Ground-state energy of soft matter in 8 dimensions with the flat-topped repulsion exp(−(r/1.18)⁸)

Identical classical particles lie in 8 dimensions at mean density 1, with the pair energy v(r) = exp(−(r/1.18)⁸). They may coincide. Bound e₀, the infimum of the energy per particle e over all periodic configurations, with any cell and any number of particles in it.

Bounds are rounded outwards (lower ones down, upper ones up). Unless stated otherwise, gaps come from the printed bounds, and shares of the gap are rounded so that they add up.

Poisson summation gives, for any smooth and rapidly falling radial h,
e = [ĥ(0) − h(0)]/2 + ½ Σ n (v − h)(r) + ½ Σ m ĥ(k),
where n is the mean number of partners at distance r, m ≥ 0 is the Bragg intensity at |k| > 0 (1 for each reciprocal vector of a lattice), and transforms use exp(−2πik·x). The first term is Cohn and Kumar's bound if h ≤ v and ĥ ≥ 0. Numerically v̂(0) = 15.26, and v̂ dips to −0.15 at k = 1.16, so h = v isn't allowed. The E₈ crystal has its first Bragg shell at 1.414, and putting that at the dip would take (1.414/1.16)⁸ = 4.9 particles per site.

The best trial crystal from a wider scan, and four of its rivals, with each pair on a site costing v(0) = 1. Both v and e use the unrounded r, and e covers all shells, with the tail bounded.
crystal | per site | first three r (n) on other sites | v(r) | e, at most
E₈ | 2 | 1.542 (480), 2.181 (4320), 2.671 (13440) | 0.000201, <10⁻¹², <10⁻¹² | 0.5482
E₈ | 3 | 1.622 (720), 2.294 (6480), 2.81 (20160) | 2.85×10⁻⁶, <10⁻¹², <10⁻¹² | 1.002
D₈ | 3 | 1.488 (336), 2.104 (3408), 2.577 (9408) | 0.00169, <10⁻¹², <10⁻¹² | 1.284
E₈ | 4 | 1.682 (960), 2.378 (8640), 2.913 (26880) | 4.0×10⁻⁸, <10⁻¹², <10⁻¹² | 1.51
D₈ | 4 | 1.542 (448), 2.181 (4544), 2.671 (12544) | 0.000201, <10⁻¹², <10⁻¹² | 1.55
Thick alternating slabs of two crystals do better: E₈ with 2 per site (volume 0.94 per particle, e ≤ 0.58032) and E₈ with 1 per site (volume 1.55 per particle, e ≤ 0.16362). The lever rule gives them 55/61 and 6/61 of the particles, so e₀ ≤ 0.5394.

A certificate of degree 3. With x = 0.8πr² and y = πk²/0.8, the transform takes x, x², x³ times e⁻ˣ to 4 − y, 20 − 10y + y², 120 − 90y + 18y² − y³ times 0.8^(−4) e⁻ʸ. So
h = (0.99 + 0.116x + 0.00222x² − 0.00805x³) e⁻ˣ has
ĥ = 0.8^(−4) (0.5324 + 0.5863y − 0.14268y² + 0.00805y³) e⁻ʸ.
Interval arithmetic proves h ≤ v and ĥ ≥ 0. It's nearly tight at r = 0 (v = 1.000, h = 0.9900), r = 1.52 (v = 0.0005104, h = 0.0004883) and k = 1.55 (ĥ = 2.4×10⁻⁵). With ĥ(0) = 1.2998 it gives e₀ ≥ 0.15.

Higher degrees, verified in the same way, with the best of five widths. Gaps are relative to the upper bound. The shells (uncertified) are the first with a weight over 0.001 in the relaxed optimum, the cheapest n, m ≥ 0 that obey Poisson's formula to that degree. No configuration need have them.
degree | x/πr² | r (n) | k (m) | lower bound | gap | seconds (for that width)
3 | 0.8 | 0 (0.1), 1.521 (510) | 1.55 (885) | 0.171 | 68% | 0.05
7 | 0.8 | 0 (0.59), 1.514 (429), 2.221 (6281) | 1.35 (274), 2.01 (5221) | 0.431 | 20% | 0.06
15 | 1.2 | 0 (0.72), 1.514 (415), 2.148 (3950) | 1.323 (242), 1.876 (2270) | 0.4922 | 8.8% | 0.1
27 | 0.8 | 0 (0.72), 1.514 (413), 2.141 (3725) | 1.322 (240), 1.869 (2165) | 0.4962 | 8.0% | 0.1
41 | 1.2 | 0 (0.72), 1.514 (413), 2.14 (3717) | 1.321 (240), 1.869 (2160) | 0.4964 | 8.0% | 0.3
So 0.4964 ≤ e₀ ≤ 0.5394.

The gap, from unrounded values, shell by shell in the best trial state (within a slab, m is multiplied by its density):
crystal, per site | shell | n or m | share of gap
E₈, 2 | r = 0 | 1 | under 0.1%
E₈, 2 | r = 1.53 | 480 | 32.9%
E₈, 2 | k = 1.307 | 255 | 4.9%
E₈, 2 | k = 1.848 | 2298 | 1.8%
E₈, 1 | r = 1.494 | 240 | 4.0%
E₈, 1 | r = 2.113 | 2160 | 0.2%
E₈, 1 | k = 1.339 | 155 | 0.4%
E₈, 1 | k = 1.893 | 1394 | 0.1%
The density difference between the slabs, which is intensity near k = 0, supplies 52.6%. Farther shells supply 3.1%.

The last h also proves e₀ ≥ 0.996399ρ − 0.499999 at every density ρ. If no two particles are closer than r₀, h ≤ v is only needed beyond it, and degree 41 gives e ≥ 0.5048 for r₀ = 0.1, e ≥ 0.5310 for r₀ = 0.2 and e ≥ 0.5774 for r₀ = 0.3. So no configuration that keeps all particles 0.3 apart can reach e₀.